The spinless Salpeter equation for two quarks of mass 5 GeV in the Debye-screened Cornell potential

In the continuum in three dimensions (ħ = c = 1, r in GeV⁻¹), H = 2√(p² + 25) + V(r), with V = −0.5e^(−0.1r)/r + 2(1 − e^(−0.1r)). Bound the lowest level E for ℓ = 0, 1 and 3. Gaps are relative to the binding energy below 12.

Bounds are rounded outwards (lower ones down, upper ones up). Gaps and other percentages come from the printed numbers.

Two local substitutes for the root give lower bounds. One is Herbst's inequality, which in the sector ℓ is |p| ≥ C/r with C = 2Γ(ℓ/2 + 1)²/Γ(ℓ/2 + ½)². It's applied after √(p² + 25) ≥ s|p| + 5√(1 − s²) for any s in [0, 1]. The other uses that the square root is operator monotone: for any φ(r), 25 + p² ≥ M = 25 + φ′ + (2ℓ + 2)φ/r − φ², so H ≥ V + 2√M if M ≥ 0. From above, the root lies below each tangent (25 + p² + μ²)/(2μ), which gives a Schrödinger operator, and Ritz's method can take it exactly in momentum space. All bounds are proved in interval arithmetic. Brackets show the gap to the best bound on the other side.

For ℓ = 0, where the binding energy is about 2.11 (uncertified):
- With C = 2/π and s = 0.41, V + 0.82C/r ≥ 0.18, with its minimum at r ≈ 0.34, and the mass adds about 9.121, so E ≥ 9.30 (28%).
- φ = 0.5/r gives M = 0.25/r² + 25 and E ≥ 8.74 (55%), tightest at r ≈ 0.17.
- φ = 0.15/r + 1.6r/(0.1 + r) gives M = 0.1275/r² + 25 + 4.32/(0.1 + r) − 1.6r/(0.1 + r)² − 2.56r²/(0.1 + r)² and E ≥ 9.851 (2.1%), tightest at r ≈ 0.74.
- φ = 0.146/r + 1.8r/(0.1 + r) − 0.906r e^(−2r) gives M = 0.124684/r² + 25 + 4.8744/(0.1 + r) − 1.8r/(0.1 + r)² − 3.24r²/(0.1 + r)² − 2.453448e^(−2r) + 1.812r e^(−2r) + 3.2616r²e^(−2r)/(0.1 + r) − 0.820836r²e^(−4r) and E ≥ 9.874 (1.0%), tightest at r ≈ 0.10, 0.49 and 1.2.
- The best φ solves a Klein–Gordon problem: a validated node count shows 25 + p² ≥ max(9.8855 − V, 0)²/4, so E ≥ 9.8855 (0.45%).
- The nonrelativistic tangent μ = 5 adds 10 to the level of p²/5 + V, at most −0.06892, so E ≤ 9.9311 (2.2%).
- The tangent μ = 5.24 adds about 10.01099 to the level of p²/5.24 + V, at most −0.09083, so E ≤ 9.9202 (1.6%).
- The radial function e^(−1.7r) has ⟨V⟩ = −27249/42875 ≈ −0.63555 and ⟨p²⟩ = 2.89, so Jensen's inequality would put its kinetic term below 10.56220. Its momentum density, ∝ p²/(p² + 2.89)⁴, gives about 10.53359, so E ≤ 9.8981 (0.60%).
- Polynomials of 4, 6 and 8 terms times e^(−5r) give E ≤ 9.9353, 9.8986 and 9.8951 (1.0 s).
So 9.8855 ≤ E ≤ 9.8951, a gap of 0.45%. The last Ritz step gained 36% of that.

For ℓ = 1, where the binding energy is about 1.62 (uncertified):
- With C = π/2 and s = 0.25, V + 0.5C/r ≥ 0.51, with its minimum at r ≈ 1.3, and the mass adds about 9.682, so E ≥ 10.19 (12%).
- φ = 1.5/r gives M = 2.25/r² + 25 and E ≥ 10.16 (14%), tightest at r ≈ 1.2.
- φ = 0.3/r + 2.275r/(2 + r) gives M = 0.81/r² + 25 + 10.01/(2 + r) − 2.275r/(2 + r)² − 5.175625r²/(2 + r)² and E ≥ 10.3805 (0.28%), tightest at r ≈ 0.91 and 2.2.
- φ = 0.16/r + 2.355r/(2 + r) + 0.65r e^(−2r) gives M = 0.4544/r² + 25 + 11.0214/(2 + r) − 2.355r/(2 + r)² − 5.546025r²/(2 + r)² + 3.042e^(−2r) − 1.3r e^(−2r) − 3.0615r²e^(−2r)/(2 + r) − 0.4225r²e^(−4r) and E ≥ 10.3832 (0.11%), tightest at r ≈ 0.54 and 1.9.
- The best φ gives E ≥ 10.38490 (0.0066%).
- The nonrelativistic tangent μ = 5 adds 10 to the level of p²/5 + V, at most 0.392963, so E ≤ 10.39297 (0.50%).
- The tangent μ = 5.16 adds about 10.004961 to the level of p²/5.16 + V, at most 0.383300, so E ≤ 10.38827 (0.21%).
- The radial function r e^(−1.3r) has ⟨V⟩ = 4625488/71744535 ≈ 0.064472 and ⟨p²⟩ = 1.69, so Jensen's inequality would put its kinetic term below 10.332474. Its momentum density, ∝ p⁴/(p² + 1.69)⁶, gives about 10.326662, so E ≤ 10.39114 (0.39%).
- Polynomials of 4, 6 and 8 terms times r e^(−2.5r) give E ≤ 10.3852998, 10.3850076 and 10.3850074 (1.8 s).
So 10.38490 ≤ E ≤ 10.3850074, a gap of 0.0066%. The last Ritz step gained 0.19% of that.

For ℓ = 3, where the binding energy is about 1.22 (uncertified):
- With C = 9π/8 and s = 0.25, V + 0.5C/r ≥ 0.983, with its minimum at r ≈ 2.9, and the mass adds about 9.682, so E ≥ 10.66 (9.7%).
- φ = 4/r gives M = 12/r² + 25 and E ≥ 10.65 (10%), tightest at r ≈ 2.8.
- φ = 0.5/r + 0.4658r e^(−0.1r) gives M = 3.25/r² + 25 + 3.7264e^(−0.1r) − 0.04658r e^(−0.1r) − 0.21696964r²e^(−0.2r) and E ≥ 10.7764 (0.14%), tightest at r ≈ 2.5 and 4.6.
- φ = 0.5/r + 0.464r e^(−0.1r) − 1.54e^(−2r) gives M = 3.25/r² + 25 + 3.712e^(−0.1r) − 0.0464r e^(−0.1r) − 0.215296r²e^(−0.2r) − 10.78e^(−2r)/r + 3.08e^(−2r) + 1.42912r e^(−2.1r) − 2.3716e^(−4r) and E ≥ 10.77753 (0.044%), tightest at r ≈ 2.5 and 4.3.
- The best φ gives E ≥ 10.778052 (0.0015%).
- The nonrelativistic tangent μ = 5 adds 10 to the level of p²/5 + V, at most 0.7845250, so E ≤ 10.784525 (0.53%).
- The tangent μ = 5.16 adds about 10.0049612 to the level of p²/5.16 + V, at most 0.7746140, so E ≤ 10.779576 (0.12%).
- The radial function r³ e^(−1.3r) has ⟨V⟩ ≈ 0.4558277 and ⟨p²⟩ = 1.69, so Jensen's inequality would put its kinetic term below 10.3324731. Its momentum density, ∝ p⁸/(p² + 1.69)¹⁰, gives about 10.3296947, so E ≤ 10.785523 (0.61%).
- Polynomials of 4, 6 and 8 terms times r³ e^(−2.5r) give E ≤ 10.7814529, 10.7780720 and 10.7780698 (2.2 s).
So 10.778052 ≤ E ≤ 10.7780698, a gap of 0.0015%. The last Ritz step gained 12% of that.

The step from ℓ = 0 to ℓ = 1 is therefore between 0.4898 and 0.4996 GeV.